Barta bounds for the 3dδ level of NeH¹⁰⁺ at R = 0.8

An electron in ℝ³ has H = −½Δ − 10/r_A − 1/r_B in atomic units, with A and B fixed 0.8 apart. With ξ = (r_A+r_B)/0.8 and η = (r_B−r_A)/0.8, 3dδ is ρ²e^(2iφ)f(ξ)g(η), in cylindrical ρ and φ, where f has no node and g has no node. We enclose its energy E without any integral.

Bounds are rounded outwards (lower ones down, upper ones up). Gaps come from the printed bounds.

The atomic ψ = ρ²e^(2iφ)exp(−(10/3)r_A) has Hψ/ψ = −50/9 − 1/r_B, which has no floor. With both cusps, ρ²e^(2iφ)exp(−(10/3)r_A − (1/3)r_B) has Hψ/ψ = −101/18 − (10/9)cos θ, where AB subtends θ at the electron, so −121/18 ≤ E ≤ −9/2.

For E = −(25/8)p², 2r_Ar_B(H−E) acts on fg as the sum of
X = −(ξ²−1)∂² − 6ξ∂ + p²(ξ²−1) − 8.8ξ and Y = −(1−η²)∂² + 6η∂ + p²(1−η²) − 7.2η.
X's lowest eigenvalue α and Y's lowest β grow with p and cancel at 3dδ, so α + β ≥ 0 at some p proves E ≥ −(25/8)p². By Barta's inequality they lie within the ranges of Xf/f and Yg/g for positive trial functions.

From below, take p = 1.44, t = (ξ−1)/(ξ+1) in [0,1), and f = (ξ+1)^(0.06) e^(−1.44ξ)h(t). Then Xf/f has the term (2.88×3.06 − 8.8)ξ ≥ 0.0128, and the rest is −0.3528 − 0.1236t − [t(1−t)²h″ + (3 − 7.64t − 1.12t²)h′]/h. Put h = exp(∫v dt) with v = 0.01. That makes the rest
−0.3828 − 0.0473t + 0.0114t² − 0.0001t³,
which runs from −0.3828 at t = 0 to −0.4188 at 1. Adding the ξ term's 0.0128, α ≥ −0.406.
Put g = exp(∫v dη) with v = 1.21 + 0.09η. Then Yg/g = 2.0736 − 7.2η − 2.0736η² − (1−η²)(1.5541 + 0.2178η + 0.0081η²) + 6η(1.21 + 0.09η)
= 0.5195 − 0.1578η + 0.0124η² + 0.2178η³ + 0.0081η⁴,
whose turning and end values are 0.4800 at η = −1, 0.5749 at −0.52, 0.4711 at 0.47 and 0.6000 at 1. So β ≥ 0.471, α + β ≥ 0.065, and E ≥ −(25/8)(1.44)² ≥ −6.480. Here and below, coefficients are shown rounded, but each step and value uses the exact ones.

From above, take p = 1.425, and f = (ξ+1)^(0.08) e^(−1.425ξ)h(t). Then Xf/f has the term (2.85×3.08 − 8.8)ξ ≤ −0.022, and the rest is −0.468 − 0.1664t − [t(1−t)²h″ + (3 − 7.54t − 1.16t²)h′]/h. Put h = exp(∫v dt) with v = 0.02. That makes the rest
−0.528 − 0.016t + 0.024t² − 0.0004t³,
whose turning and end values are −0.5280 at t = 0, −0.5307 at 0.34 and −0.5204 at 1. Adding the ξ term's −0.022, α ≤ −0.542.
Put g = exp(∫v dη) with v = 1.23 + 0.05η. Then Yg/g = 2.0306 − 7.2η − 2.0306η² − (1−η²)(1.5629 + 0.123η + 0.0025η²) + 6η(1.23 + 0.05η)
= 0.4677 + 0.057η − 0.1702η² + 0.123η³ + 0.0025η⁴,
whose turning and end values are 0.1200 at η = −1, 0.4733 at 0.22, 0.4670 at 0.68 and 0.4800 at 1. So β ≤ 0.480, α + β ≤ −0.062, and E ≤ −(25/8)(1.425)² ≤ −6.345.

At p = 1.44, α's floor −0.406 becomes −0.47 without the coefficient 0.01. At p = 1.44, β's floor 0.471 becomes −6.66 without the coefficient 1.21 and −0.06 without the coefficient 0.09. Without (ξ+1)^(0.06), Xf/f would fall like −0.16ξ and give no bound.

Tuning p and the polynomials in the two exponents, of the listed degrees in t and η, gives these bounds on E. It starts from a fit to the finite-difference results below. The slack is how far the floors lie under α and β at the true p.
degrees | lower | upper | gap/(−E) | slack under α, β | time
0, 0 | −14.9 | −3.0 | 186% | 0.09, 8 | 2 ms
0, 1 | −6.73 | −6.34 | 6.1% | 0.09, 0.5 | 20 ms
1, 2 | −6.424 | −6.401 | 0.36% | 0.0003, 0.03 | 50 ms
1, 3 | −6.4113 | −6.4063 | 0.078% | 0.0003, 0.003 | 50 ms
2, 4 | −6.40929 | −6.40912 | 0.0027% | 6×10⁻⁶, 0.0002 | 60 ms
3, 6 | −6.40918537 | −6.40918511 | 4.1×10⁻⁶% | <10⁻⁶, <10⁻⁶ | 90 ms

Finite differences, uncertified, give E ≈ −6.40919 and α = −β ≈ −0.4804. At degree 2, the best Yg/g touches its floor at −1.00 (weight 0.09) and 0.43 (weight 0.91), the weights being the Lagrange multipliers of the search for the highest floor. As a distribution these have ⟨η⟩ = 0.30 and ⟨η²⟩ = 0.26, against the true 0.32 and 0.22.